Intermediate Hamiltonians for the Gaussian-screened Coulomb potential

In the continuum in three dimensions, H = −½∇² + V(r) in atomic units, with V(r) = −e^(−0.005r²)/r. Bound the lowest level E with ℓ = 0 and with ℓ = 1, by splitting off a solvable Coulomb Hamiltonian H₀ and projecting the rest on N functions. Errors, in brackets, are relative to the binding energy.

Bounds are rounded outwards (lower ones down, upper ones up), and the Sturmians' κ and Z in the safe direction. Errors come from the printed numbers.

Write H = H₀ + W with W > 0. By Cauchy–Schwarz, W ≥ Σ|i⟩(B⁻¹)ᵢⱼ⟨j| for any N functions, where Bᵢⱼ = ⟨i|1/W|j⟩. Bazley takes H₀'s lowest eigenstates, so the levels are bounded below by those of an N×N matrix, but capped at the first level of H₀ that is left out. Ritz's upper bound uses ⟨i|W|j⟩ in place of B⁻¹. Integrals and eigenvalues are enclosed in interval arithmetic, and errors are measured from the middle of a validated node count's interval. The tables give that matrix's lowest eigenvalue, the cap, and the resulting bounds.

For ℓ = 0, −0.492625686 < E < −0.492625685, and the next level is between −0.09926 and −0.09925. The base potential −1.05/r leaves W = 1.05/r − e^(−0.005r²)/r. H₀'s levels begin −0.55125, −441/3200 and −49/800, and its first two reduced radial functions are r e^(−21r/20) and (1 − 21r/40)r e^(−21r/40). In the first, ⟨1/W⟩ ≈ 21.15742, whose inverse 0.0472647 replaces ⟨W⟩ ≈ 0.0595631. For N = 2, with normalized functions, B ≈ [[21.15742, −2.771938], [−2.771938, 27.44251]] and B⁻¹ ≈ [[0.0478986, 0.00483819], [0.00483819, 0.0369285]].
N | matrix's lowest | cap | lower | Ritz | lower, next level
1 | −0.5040 | −441/3200 | −0.504 (2.3%) | −0.49168 (0.19%) | −0.1379 (39%)
2 | −0.5034 | −49/800 | −0.504 (2.3%) | −0.49187 (0.15%) | −0.1009 (1.7%)
3 | −0.5032 | −441/12800 | −0.504 (2.3%) | −0.49191 (0.15%) | −0.1008 (1.6%)
4 | −0.5032 | −0.02205 | −0.504 (2.3%) | −0.49193 (0.14%) | −0.1008 (1.6%)
6 | −0.5031 | −9/800 | −0.504 (2.3%) | −0.49194 (0.14%) | −0.1008 (1.6%)

Bound Coulomb states are not complete, but the Sturmians Sₙ, which are r e^(−κr) times Laguerre polynomials orthonormal in the weight 1/r, are. With a base −Z/r, they make H₀ + ½κ² diagonal, with entries κ(n + 1) − Z for n = 0, 1, …. Projecting W on Sₙ/r then proves E ≥ −½κ² if that diagonal plus B⁻¹ is positive, and no omitted entry is negative. Any Z ≥ 1 keeps W positive, and Z is taken about as large as the omitted entries allow. The Ritz column uses its own κ, at which −½κ² is its result. For N = 1, κ = 0.9926058 and Z = 1.98 give the entries −0.9873942 and 0.0052116, and B⁻¹ ≈ 0.987394222 lifts the first to 2.2×10⁻⁸. For N = 2, κ = 0.9925986 and Z = 2.9 give the entries −1.9074014, −0.9148028 and 0.0777958. Then B ≈ [[0.524259487315, 0.00283735126650], [0.00283735126650, 0.518431730415]], and the sum [[0.0001074678, −0.01043970], [−0.01043970, 1.014149]] has determinant 1.0×10⁻⁹.
N | κ | Z | lower | Sturmian Ritz | time
1 | 0.9926058 | 1.98 | −0.4926332 (0.0015%) | −0.49250 (0.026%) | 50 ms
2 | 0.9925986 | 2.9 | −0.49262600 (0.000064%) | −0.4926184 (0.0015%) | 0.2 s
From below, one Sturmian beats the best result with six bound states.

For ℓ = 1, −0.103028629 < E < −0.103028628, and the next level is between −0.016849 and −0.016848. With the base −1.05/r, H₀'s levels begin −441/3200, −49/800 and −441/12800, and its first two reduced radial functions are r²e^(−21r/40) and (1 − 7r/40)r²e^(−7r/20). In the first, ⟨1/W⟩ ≈ 29.0415, whose inverse 0.0344335 replaces ⟨W⟩ ≈ 0.0348867. For N = 2, with normalized functions, B ≈ [[29.0415, 1.77288], [1.77288, 22.7583]] and B⁻¹ ≈ [[0.0345980, −0.00269520], [−0.00269520, 0.0441500]].
N | matrix's lowest | cap | lower | Ritz | lower, next level
1 | −0.103379 | −49/800 | −0.10338 (0.34%) | −0.10292 (0.11%) | −0.0613 (264%)
2 | −0.103299 | −441/12800 | −0.10330 (0.26%) | −0.102995 (0.033%) | −0.0345 (105%)
3 | −0.103281 | −0.02205 | −0.10329 (0.25%) | −0.103005 (0.023%) | −0.0221 (31%)
4 | −0.103274 | −49/3200 | −0.10328 (0.24%) | −0.103008 (0.020%) | −0.01704 (1.1%)
6 | −0.103269 | −441/51200 | −0.10327 (0.23%) | −0.103010 (0.018%) | −0.01704 (1.1%)

With Sturmians, the entries are κ(n + 2) − Z. For N = 1, κ = 0.45404 and Z = 1.36 give the entries −0.45192 and 0.00212, and B⁻¹ ≈ 0.4519254 lifts the first to 5.4×10⁻⁶. For N = 2, κ = 0.453949 and Z = 1.81 give the entries −0.902102, −0.448153 and 0.005796. Then B ≈ [[1.1002595, 0.10109838], [0.10109838, 0.99429406]], and the sum [[0.01534606, −0.09328479], [−0.09328479, 0.5670707]] has determinant 2.5×10⁻⁷.
N | κ | Z | lower | Sturmian Ritz | time
1 | 0.45404 | 1.36 | −0.103077 (0.047%) | −0.0981 (4.8%) | 70 ms
2 | 0.453949 | 1.81 | −0.1030349 (0.0061%) | −0.102991 (0.037%) | 0.2 s
3 | 0.453938 | 2.2 | −0.1030299 (0.0012%) | −0.103017 (0.011%) | 0.3 s
4 | 0.45393539 | 2.7 | −0.103028670 (0.000040%) | −0.1030264 (0.0022%) | 0.4 s
From below, one Sturmian beats the best result with six bound states.